Lowest energy at 5 flux quanta per cell in a hexagonal lattice with plane group p3m1

A spinless charge in the infinite plane has H = (−i∇ − A)² + V, with

V = 0.2 C₁ + 0.05 C₂
C₁ = cos x + cos y + cos(x − y)
C₂ = sin(3x − 2y) − sin(3x − y) + sin(2x − 3y) − sin(2x + y) − sin(x − 3y) + sin(x + 2y)

The coordinates are the phases bᵢ·r of the cell's reciprocal basis, so ∇² = ∂x² + ∂x∂y + ∂y², with energies in units of ħ²b₁²/2m. Reciprocal vectors G = (h, j) have integer entries, and |G|² = h² + hj + j². Lengths are in units of 1/b₁. The field B = curl A is uniform, and B times the cell's area is 2π × 5. Bound the bottom E₀ of the spectrum.

Bounds are rounded outwards (lower ones down, upper ones up) unless marked ≈, and the factors exp(−X/2) and √(1 − exp(−X)) below are rounded up. Percentages come from the printed numbers.

The cell's area is 4π²/√0.75, so B ≈ 0.6891611, and without V the Landau levels are (2n + 1)B. Term by term V ≥ −(0.2×3 + 0.05×6) = −0.9, and subdividing the cell proves V ≥ v = −0.56. Hence E₀ ≥ B + v ≥ 0.129. By the diamagnetic inequality, E₀ is also at least its value with no field, which plane waves put above −0.050. To mix the two, let K = (−i∇ − A)² ≥ B and write H = 0.9K + (0.1K + V). The bracket is at least the bottom of −0.1∇² + V, which plane waves put above −0.197. So E₀ ≥ 0.9B − 0.197 ≥ 0.423, better than either.

Let P project on the lowest Landau level. It turns a wave exp(iG·r) into exp(−X/2) times a unitary, with X = |G|²/2B. These are the waves of V and V²:

wave | G² | sum of coefficients' sizes ≤ | X | exp(−X/2) ≤
C₁ | 1 | 3 | 0.726 | 0.696
C₂ | 7 | 6 | 5.08 | 0.079
C₃ = cos(2x − y) + cos(x − 2y) + cos(x + y) | 3 | 3 | 2.18 | 0.337
C₄ = cos 2x + cos 2y + cos(2x − 2y) | 4 | 3 | 2.90 | 0.235
C₅ = sin 2x − sin 2y − sin(2x − 2y) | 4 | 3 | 2.90 | 0.235
C₆ = cos(3x − 2y) + cos(3x − y) + cos(2x − 3y) + cos(2x + y) + cos(x − 3y) + cos(x + 2y) | 7 | 6 | 5.08 | 0.079
C₇ = sin 3x − sin 3y − sin(3x − 3y) | 9 | 3 | 6.53 | 0.039
C₈ = cos(4x − 2y) + cos(2x − 4y) + cos(2x + 2y) | 12 | 3 | 8.71 | 0.013
C₉ = sin(4x − 3y) − sin(4x − y) + sin(3x − 4y) − sin(3x + y) − sin(x − 4y) + sin(x + 3y) | 13 | 6 | 9.43 | 0.009
C₁₀ = cos 4x + cos 4y + cos(4x − 4y) | 16 | 3 | 11.6 | 0.004
C₁₁ = cos(5x − 4y) + cos(5x − y) + cos(4x − 5y) + cos(4x + y) + cos(x − 5y) + cos(x + 4y) | 21 | 6 | 15.2 | 0.001
C₁₂ = cos 5x + cos 5y + cos(5x − 5y) | 25 | 3 | 18.1 | 0.001
C₁₃ = cos(6x − 3y) + cos(3x − 6y) + cos(3x + 3y) | 27 | 3 | 19.6 | 0.001
C₁₄ = cos(6x − 4y) + cos(6x − 2y) + cos(4x − 6y) + cos(4x + 2y) + cos(2x − 6y) + cos(2x + 4y) | 28 | 6 | 20.3 | 0.001

So ‖PVP‖ ≤ 0.6×0.696 + 0.3×0.079 = 0.4413. Each wave leaks out of the level with amplitude √(1 − exp(−X)), so the squared coupling to higher levels is at most (0.6×0.719 + 0.3×0.997)² ≤ 0.534. It's also at most ‖PV²P‖, and
V² = 0.0675 + 0.0375 C₁ − 0.01 C₂ + 0.0425 C₃ + 0.02 C₄ − 0.02 C₅ − 0.0025 C₆ − 0.02 C₇ + 0.0025 C₈ + 0.01 C₉ − 0.0025 C₁₀ + 0.0025 C₁₁ − 0.0025 C₁₂ + 0.0025 C₁₃ − 0.00125 C₁₄
makes that at most 0.0675 + 0.1125×0.696 + 0.06×0.079 + 0.1275×0.337 + 0.06×0.235 + 0.06×0.235 + 0.015×0.079 + 0.06×0.039 + 0.0075×0.013 + 0.06×0.009 + 0.0075×0.004 + 0.015×0.001 + 0.0075×0.001 + 0.0075×0.001 + 0.0075×0.001 ≤ 0.226. The two blocks of H are at least B − 0.4413 ≥ 0.2478 and 3B + v ≥ 1.5074. The 2×2 matrix with that diagonal and squared coupling 0.226 gives E₀ ≥ 0.088, which is no improvement. From above, the level's Gaussian state damps each wave by exp(−X). Centred at (2/3, 4/3)π, where C₁ ≈ −1.50 and C₂ ≈ −5.20, it gives E₀ ≤ 0.543.

The unitaries for (1, 0) and (0, 1) commute up to exp(±2πi × 1/5), so they reduce to 5×5 clock and shift matrices, times phases exp(iθ₁) and exp(iθ₂). Now let P keep N levels. At each θ, Ritz's method gives an upper bound. Any E < (2N + 1)B + v is a lower one if no eigenvalue falls below it on subtracting [PV²P − (PVP)²]/[(2N + 1)B + v − E] (Schur). The best state's energy is stationary in θ, so a grid of half-spacing δ misses it by at most ½Σ|V(G)|(|h| + |j|)²δ² ≈ 3.10δ², an allowance that the lower bounds include.

N | (2N + 1)B + v | E₀ ≥ | E₀ ≤ | width/(B − E₀) | allowance for θ | time
1 | 1.51 | 0.478 | 0.499 | 11% | 0.00042 | 0.7 s
2 | 2.89 | 0.4897 | 0.4978 | 4.1% | 4.7×10⁻⁵ | 1.1 s
4 | 5.64 | 0.4933 | 0.4957 | 1.2% | 4.7×10⁻⁵ | 1.5 s
8 | 11.16 | 0.49375 | 0.49388 | 0.067% | 4.7×10⁻⁵ | 4.2 s
20 | 27.70 | 0.493766 | 0.493814 | 0.025% | 4.7×10⁻⁵ | 13 s

So 0.493766 ≤ E₀ ≤ 0.493814, and the lattice lowers the energy by between 0.195347 and 0.195396. The lowest level's upper bound alone finds 97% of the proved 0.195347. At other fields:

flux quanta | B | E₀ | B − E₀
0 | 0 | [−0.050, −0.049] | [0.049, 0.050]
3 | 0.4135 | [0.243, 0.244] | [0.169, 0.171]
5 | 0.6891611 | [0.493766, 0.493814] | [0.195347, 0.195396]
10 | 1.3783 | [1.136, 1.138] | [0.240, 0.243]